A donor and its image at an impenetrable interface

Let r₁ and r₂ be the distances from z = −3 and z = 3 on the axis. An electron is kept to z > 0, with ψ = 0 on the boundary and H = −½∇² + 0.25/r₁ − 1/r₂ (its own image is neglected), in effective atomic units. Enclose E, the lowest level with L_z = 2, in the 3D continuum.

Bounds are rounded outwards (lower ones down, upper ones up), as are the least and greatest ratios before they are added. Gaps come from the printed numbers.

Removing the wall and the repulsion gives E ≥ −1/18.

With ξ, η = (r₁ ± r₂)/6 and ψ = (x + iy)² f(ξ)g(η), 2r₁r₂(H − ε)ψ/ψ = α(ξ) + β(η), where
  αf = (1 − ξ²)f″ − 6ξf′ − (18εξ² + 4.5ξ)f,
  βg = (η² − 1)g″ + 6ηg′ + (18εη² − 7.5η)g.
For positive f and g that vanish at the wall, min α + min β ≥ 0 proves E ≥ ε, and max α + max β ≤ 0 proves E ≤ ε, since (H − ε)ψ/ψ then has one sign (Barta). Write ε = −p²/18. Put t = (ξ − 1)/(ξ + 1) in f and η = 1 − t in g, with derivatives in t from now on. The form f = e^(−pξ)(ξ + 1)^σ u(t), with σ = 2.25/p − 3, keeps α bounded. When a quotient's numerator and denominator are expanded in t^j(1 − t)^(n − j), it is a weighted mean of the ratios of their coefficients.

At p = 0.673:
  452929αu = −(452929t − 905858t² + 452929t³)u″ − (1358787 − 1814216.868t − 763855t²)u′ − (470497.518959 + 364287t)u,
  u = 7 + t,
  α = (−4652269.632713 − 1206289.650959t + 399568t²)/[452929(7 + t)],
  with ratios −4652269.632713/3170503 ≈ −1.467, −10510828.916385/6793935 ≈ −1.547, −5458991.283672/3623432 ≈ −1.507.
  βg = −(2t − t²)g″ − (6 − 6t)g′ − (7.952929 − 8.405858t + 0.452929t²)g, and a finite β needs g″(1) = 0,
  g = (1 − t)(25 − 15t + 8t² − 3t³ + 3t⁴ − 2t⁵ + t⁶) = 25 − 40t + 23t² − 11t³ + 6t⁴ − 5t⁵ + 3t⁶ − t⁷,
  β = (41.176775 − 38.559615t + 82.965473t² − 170.100414t³ + 245.300207t⁴ − 197.517781t⁵ + 57.876568t⁶ + 9.311716t⁷ − 0.452929t⁸)/(25 − 15t + 8t² − 3t³ + 3t⁴ − 2t⁵ + t⁶),
  with ratios 41.176775/25 ≈ 1.647, 290.854585/185 ≈ 1.572, 965.997868/603 ≈ 1.602, 1823.839909/1130 ≈ 1.614, 2172.067957/1333 ≈ 1.629, 1698.301242/1015 ≈ 1.673, 823.800207/488 ≈ 1.688, 220.5/136 ≈ 1.621, 30/17 ≈ 1.765.
Since −1.55 + 1.57 > 0, E ≥ −0.025163.

At p = 0.666:
  1369αu = −(1369t − 2738t² + 1369t³)u″ − (4107 − 5349.016t − 2405t²)u′ − (1636.747836 + 1232t)u,
  u = 42 + 8t − t²,
  α = (−101599.409112 − 11093.854688t − 5153.284164t² − 840t³)/[1369(42 + 8t − t²)],
  with ratios −101599.409112/57498 ≈ −1.767, −315892.082024/183446 ≈ −1.722, −332139.220876/193029 ≈ −1.721, −118686.547964/67081 ≈ −1.769.
  βg = −(2t − t²)g″ − (6 − 6t)g′ − (7.943556 − 8.387112t + 0.443556t²)g,
  g = (1 − t)(37 − 22t + 10t² − 2t³ + 4t⁴ − 4t⁵ + 2t⁶) = 37 − 59t + 32t² − 12t³ + 6t⁴ − 8t⁵ + 6t⁶ − 2t⁷,
  β = (60.088428 − 26.918624t + 15.636404t² − 170.483536t³ + 443.015992t⁴ − 413.790216t⁵ + 116.790216t⁶ + 18.548448t⁷ − 0.887112t⁸)/(37 − 22t + 10t² − 2t³ + 4t⁴ − 4t⁵ + 2t⁶),
  with ratios 60.088428/37 ≈ 1.624, 453.7888/274 ≈ 1.656, 1509.68202/892 ≈ 1.692, 2722.995752/1668 ≈ 1.632, 3089.182492/1964 ≈ 1.573, 2388.9666/1494 ≈ 1.599, 1180.4111/718 ≈ 1.644, 316.5/200 ≈ 1.583, 42/25 ≈ 1.680.
Since −1.72 + 1.70 < 0, E ≤ −0.024642.

Polynomials fitted to flatten α and β do better, and are checked exactly. Numerical solutions guide the fits and each ε. The ranges are taken at ε ≈ E, and gaps are relative to the free level's binding 1/18 for charge 1.
degree | range of α | range of β | lower | upper | relative gap | seconds
2 | 5.0e-4 | 7.9 | −0.041 | −0.015 | 0.47 | 0.2
3 | 9.4e-6 | 1.3 | −0.0258 | −0.0224 | 0.061 | 0.2
4 | 4.9e-7 | 0.62 | −0.0258 | −0.0240 | 0.032 | 0.2
6 | 4.0e-9 | 0.036 | −0.024939 | −0.024848 | 0.0016 | 0.2
8 | 7.6e-11 | 0.0020 | −0.0248977 | −0.0248927 | 9.0e-5 | 0.2
11 | 4.9e-13 | 2.1e-5 | −0.024895243 | −0.024895190 | 9.5e-7 | 0.2
α and β approach the separation constants −1.630 and 1.630 (uncertified).

Varying the nucleus's z:
nucleus's z | lower | upper
2.1 | −0.022193 | −0.022192
2.7 | −0.023947 | −0.023946
3 | −0.024896 | −0.024895
4.2 | −0.029001 | −0.029000